16 particles with the Gaussian core exp(−4r²) in a periodic 2D cell

16 identical classical particles lie in a periodic cell of area 16, which is a 60° rhombus. They and their images interact by v(r) = exp(−4r²). Enclose e₀, the least value of the energy per particle e.

Bounds, including the one on the difference from the infinite crystal, are rounded outwards (lower ones down, upper ones up). Gaps come from the printed bounds.

The edges are 4.298, 4.298, and the wave exp(2πik·x) with indices (n₁ n₂) has k² = q/13.856, where q = n₁² + n₂² − n₁n₂. Take Ewald's split v = s + w with s = v and w = 0, as this Gaussian is narrow, and let a hat denote the Fourier transform. Then e = b + ½ Σ s(r) + ½ Σ m ŵ(k). The first sum is over a particle's partners and images, averaged over particles, and the second over k ≠ 0, with m = |Σ exp(2πik·x)|²/256. The constant is b = [ŵ(0) − w(0)]/2 = 0. Both sums are nonnegative, so e₀ ≥ 0.

A Bravais lattice fits if its reciprocal basis has integer indices with determinant ±16. The best found are:
basis | q | first three r (partners) | ½ Σ s | e, at most
(4 0) (0 4) | 16, 16 | 1.075 (6), 1.861 (6), 2.149 (6) | 0.029596724004 | 0.029596725
(1 4) (4 0) | 13, 16 | 0.969 (2), 1.075 (2), 1.231 (2) | 0.0356701 | 0.03568
(2 −2) (3 5) | 12, 19 | 0.931 (2), 1.171 (4), 1.762 (4) | 0.03961 | 0.0397
(2 4) (4 0) | 12, 16 | 0.931 (2), 1.075 (2), 1.422 (4) | 0.0418 | 0.0418
None of 304 numerical descents beats the first.

Following Delsarte and Yudin, move a function g(x) = Σ g_k cos(2πk·x)/16 from the first sum to the second. Both stay nonnegative if g lies below s summed over images and g_k ≥ −ŵ(k), and the bound rises by [g₀ − g(0)]/2. Linear programs find g, and Taylor bounds on boxes prove the inequality. Gaps are relative to the 0.0296 between b and the upper bound. The relaxed (dual) optimum can give an unused wave an impossible m ≤ −0.002, and the first with k² < 5.5 is named.
q up to | waves | lower bound | gap | violated | seconds
4 | 18 | 0.0148 | 50% | m(3 2) = −0.23 | 0.2
9 | 36 | 0.029595900 | 0.0028% | m(4 2) = −0.33 | 0.3 (second of two passes)
13 | 54 | 0.029596693 | 0.00011% | – | 0.05 (second of two passes)
So 0.029596693 ≤ e₀ ≤ 0.029596725. The smallest gaps also reflect the solver's tolerance, which tightens from row to row.

The waves of the best certificate, with m averaged over those related by symmetry (uncertified; 0 means zero within the solvers' tolerance):
indices | number | q | k | g_k
(1 1) | 6 | 1 | 0.269 | 0.205
(2 1) | 6 | 3 | 0.465 | 0.117
(2 2) | 6 | 4 | 0.537 | 0.0870
(3 2) | 12 | 7 | 0.711 | 0.0294
(3 3) | 6 | 9 | 0.806 | 0.0102
(4 2) | 6 | 12 | 0.931 | 0.00075
(4 3) | 12 | 13 | 0.969 | 1.9×10⁻⁶
In every row, the relaxed m and trial m are 0.

The infinite triangular crystal has e = 0.029596724004. The trial matches that, and nothing in this cell is more than 3.2×10⁻⁸ lower.